How much do the electrons of W²⁴⁺ repel?

W²⁴⁺ (tin-like tungsten) has 50 electrons and a fixed nucleus, with H = Σᵢ(−½∇ᵢ² − 74/rᵢ) + W (continuum, nonrelativistic, atomic units), where W sums 1/rᵢⱼ over 1225 pairs. Bound ⟨W⟩ and ⟨Σ1/rᵢ⟩ in an exact ground state, of energy E.

Bounds are rounded outwards (lower ones down, upper ones up). The gap and percentages come from the printed numbers.

The Hartree–Fock determinant [Kr] 4d¹⁰ 4f⁴ ⁵I gives E ≤ −15042. So for any number t, a lower bound L on H + tW gives, in the ground state, t⟨W⟩ ≥ L − E ≥ L + 15042. Smearing the 50 electrons to Gaussians of width s lowers their repulsion, and their difference from a screening charge (charges q shaped like exp(−r²/a²)) has a positive Coulomb energy. Dropping that square gives Onsager's inequality W ≥ Σᵢu(rᵢ) − D, with u(r) = maxₛ[Σq erf(r/√(a² + s²))/r − 1/(√(2π)s)] and D = ΣΣqq′/√(π(a² + a′²)). That leaves independent electrons, whose lowest levels we add up. At t = 0, (q, a) = (1.7, 0.02), (5.5, 0.056), (16, 0.14), (26.7, 0.39) gives D ≤ 4499.91 (the unrounded sum of self-energies near 57.6, 216, 729, 729 and cross terms near 177, 217, 131, 659, 421, 1163). At a few radii, with one term for each Gaussian and the smeared electron's self-energy last, adding the terms as rounded:

r | best s | u(r) | screened charge 74 − ru
0.01 | 0.014 | 74 + 106 + 128 + 77 − 28 = 357 | 70.4
0.02 | 0.016 | 62 + 103 + 127 + 77 − 25 = 344 | 67.1
0.05 | 0.025 | 33.1 + 82.6 + 121.9 + 76.7 − 16.0 = 298.3 | 59.1
0.1 | 0.039 | 17.0 + 52.9 + 107.1 + 75.2 − 10.2 = 242.0 | 49.8
0.2 | 0.067 | 8.5 + 27.5 + 74.5 + 70.1 − 6.0 = 174.6 | 39.1
0.5 | 0.16 | 3.40 + 11.00 + 31.97 + 48.41 − 2.49 = 92.29 | 27.9
1 | 0.38 | 1.70 + 5.50 + 15.99 + 26.45 − 1.05 = 48.59 | 25.4

Lower bounds on the filled levels of −½∇² − 74/r + u are 1s² −2395.49, 2s² −421.83, 2p⁶ −407.05, 3s² −119.87, 3p⁶ −112.77, 3d¹⁰ −99.14, 4s² −45.04, 4p⁶ −41.94, 4d¹⁰ −36.18, 4f⁴ −28.69, so E ≥ −10802.98 − 4499.91 ≥ −15303. That gap, 261 or 1.7% of the upper bound's size, gets divided by t, so t can't be small, while a large t distorts the atom.

The ground state's kinetic energy is |E| (virial theorem), so rescaling it gives the sharper 2|E| − t⟨W⟩ ≤ 2√(|E||L|). As |E| − √(|E||L|) grows with |E| here, 15042 may stand for |E|. The table shows both versions.

t | L | ⟨W⟩, plain | ⟨W⟩, rescaled
−1 | −20193 | ≤ 5151 | ≤ 4773
−0.95 | −19915 | ≤ 5130 | ≤ 4771
−0.7 | −18576 | ≤ 5049 | ≤ 4783
−0.5 | −17567 | ≤ 5050 | ≤ 4855
−0.3 | −16617 | ≤ 5250 | ≤ 5120
−0.15 | −15943 | ≤ 6007 | ≤ 5920
0.1 | −14897 | ≥ 1450 | ≥ 1453
0.2 | −14507 | ≥ 2675 | ≥ 2699
0.3 | −14138 | ≥ 3013 | ≥ 3060
0.5 | −13458 | ≥ 3168 | ≥ 3256
0.7 | −12859 | ≥ 3118 | ≥ 3240
1 | −12146 | ≥ 2896 | ≥ 3050

At t = −0.95, with u and D multiplied by 0.05, (q, a) = (1.8, 0.019), (6.3, 0.056), (15, 0.12), (27, 0.26) gives 0.05D ≤ 300.89 (the unrounded sum of self-energies near 3.40, 14.1, 37.4, 55.9 and cross terms near 10.8, 12.5, 10.5, 40.3, 36.1, 79.8) and, per electron, the lower bounds 1s² −2717.34, 2s² −668.61, 2p⁶ −667.68, 3s² −293.05, 3p⁶ −292.53, 3d¹⁰ −291.56, 4s² −163.40, 4p⁶ −163.11, 4d¹⁰ −162.59, 4f⁴ −161.93, so H + tW ≥ −19613.94 − 300.89 ≥ −19915. Hence ⟨W⟩ ≤ 2(15042 − √(15042 × 19915))/(−0.95) ≤ 4771.

At t = 0.5, with u and D multiplied by 1.5, (q, a) = (1.9, 0.021), (7.2, 0.066), (18.3, 0.19), (20.9, 0.64) gives 1.5D ≤ 5257.51 (the unrounded sum of self-energies near 103, 470, 1055, 408 and cross terms near 334, 308, 105, 1109, 396, 970) and, per electron, the lower bounds 1s² −2284.06, 2s² −341.78, 2p⁶ −321.91, 3s² −67.19, 3p⁶ −58.63, 3d¹⁰ −42.25, 4s² −11.16, 4p⁶ −8.20, 4d¹⁰ −3.14, 5s² −1.53, 5p² −1.04, so H + tW ≥ −8199.86 − 5257.51 ≥ −13458. Hence ⟨W⟩ ≥ 2(15042 − √(15042 × 13458))/0.5 ≥ 3256.

So 3256 ≤ ⟨W⟩ ≤ 4771, around the determinant's 4329. The width is 35% of that value and 5.8 times the energy gap, and rescaling removed 19% of the plain interval. The virial theorem also gives 74⟨Σ1/rᵢ⟩ = ⟨W⟩ + 2|E|, so ⟨Σ1/rᵢ⟩ is between (3256 + 30084)/74 ≥ 450 and (4771 + 30606)/74 ≤ 479. The determinant has 2 × 73.5 + 2 × 17.2 + 6 × 17.3 + 2 × 6.7 + 6 × 6.6 + 10 × 6.5 + 2 × 3.0 + 6 × 2.9 + 10 × 2.8 + 4 × 2.6 ≈ 465, subshell by subshell. The ratio of repulsion to nuclear attraction, ⟨W⟩/(⟨W⟩ + 2|E|), lies between 0.096 and 0.137.